Two electrons in an oblate quantum dot

Two electrons in a trap with frequencies 1, 1 and 1.2 have the relative Hamiltonian H = p² + ¼[x² + y² + 1.44z²] + λ/r on ℝ³, in oscillator units, with λ = 20. E₁ ≤ E₂ ≤ … are its singlet levels that are even in z, with angular momentum 2 about that axis.

Bounds, including ρ, are rounded outwards (lower ones down, upper ones up). Gaps come from the printed numbers.

At λ = 0, the levels 1.2(i + ½) + (j + 1), with i even and j = 2, 4, …, begin with 3.6 at (0, 2), 5.6 at (0, 4), 6 at (2, 2), 7.6 at (0, 6), 8 at (2, 4), 8.4 at (4, 2), 9.6 at (0, 8), 10 at (2, 6), 10.4 at (4, 4), 10.8 at (6, 2) and 11.6 at (0, 10). The tangent 20/r ≥ 30/3.72 − 10r²/3.72³ takes 0.7770 off each squared trap frequency, leaving modes 0.8142 and 0.4722. So E₁ ≥ 9.888 from 8.0645 + 0.5 × 0.8142 + 3 × 0.4722 and E₂ ≥ 10.832 from 8.0645 + 0.5 × 0.8142 + 5 × 0.4722.

Trial functions are rᵏ Y(l, m = 2) exp(−0.275r²), with θ the angle from the z axis and |l| ≤ k ≤ D. H sends rᵏ to [l(l + 1) − k(k + 1)]rᵏ⁻² + λrᵏ⁻¹ + (1.1k + 1.65)rᵏ + (−0.0525 + 0.11 cos²θ)rᵏ⁺², and between l = 2, 4 and 6, cos²θ has diagonal 1/7, 31/77, 5/11 and couplings √(4/147) and √(224/4719).

Levels rise with λ, and if Eₙ₊₁ ≥ ρ, a state with mean η < ρ and variance σ² proves Eₙ ≥ η − σ²/(ρ − η). So start from E₁₁ ≥ 11.6, and raise λ while the Ritz value of E₁₀ (D = 28) stays under that.
λ | Ritz values just below η | η − σ²/(ρ − η) | from here on
2.5 | 9.16, 10.42, 10.72, 11.09 | 11.5034 − (7.1×10⁻²²)/(11.6 − 11.5034) | E₁₀ ≥ 11.503
3.5 | 9.08, 9.47, 10.73, 11.00 | 11.37001 − (3.47×10⁻²¹)/(11.503 − 11.37001) | E₉ ≥ 11.37
4.5 | 9.12, 9.39, 9.77, 11.03 | 11.2885 − (7.5×10⁻²¹)/(11.37 − 11.2885) | E₈ ≥ 11.288
5 | 7.69, 9.28, 9.54, 9.92 | 11.1748 − (5.1×10⁻²¹)/(11.288 − 11.1748) | E₇ ≥ 11.174
9 | 8.69, 8.99, 10.44, 10.74 | 11.1095 − (1.3×10⁻²⁴)/(11.174 − 11.1095) | E₆ ≥ 11.109
10 | 7.33, 8.99, 9.30, 10.72 | 11.0381 − (1.2×10⁻²³)/(11.109 − 11.0381) | E₅ ≥ 11.038
11 | 7.65, 9.29, 9.62 | 10.9929 − (1.4×10⁻²²)/(11.038 − 10.9929) | E₄ ≥ 10.992
15.5 | 9.05, 10.58 | 10.9605 − (9.2×10⁻²⁶)/(10.992 − 10.9605) | E₃ ≥ 10.96
16.5 | 9.34 | 10.8542 − (1.8×10⁻²⁴)/(10.96 − 10.8542) | E₂ ≥ 10.854

At λ = 20, take ρ = 10.854. The same inequality, Temple's, now bounds E₁ from the unrounded η and σ². E₁'s gap is relative to its Coulomb shift 6.74.
D | functions | E₁ | σ² for E₁ | gap | time
4 | 4 | [8.22, 10.48] | 0.85 | 34% | 6 ms
6 | 9 | [10.268, 10.345] | 0.038 | 1.1% | 8 ms
8 | 16 | [10.3393, 10.3405] | 0.00057 | 0.018% | 10 ms
12 | 36 | [10.340369112, 10.340369173] | 3.1×10⁻⁸ | 9.1×10⁻⁷% | 20 ms
For E₁ alone, ρ = 10.832 would have served too. E₁'s trial state has weights 0.9674, 0.0320, 0.0006 in l = 2, 4, 6, and under 0.0001 in each other l.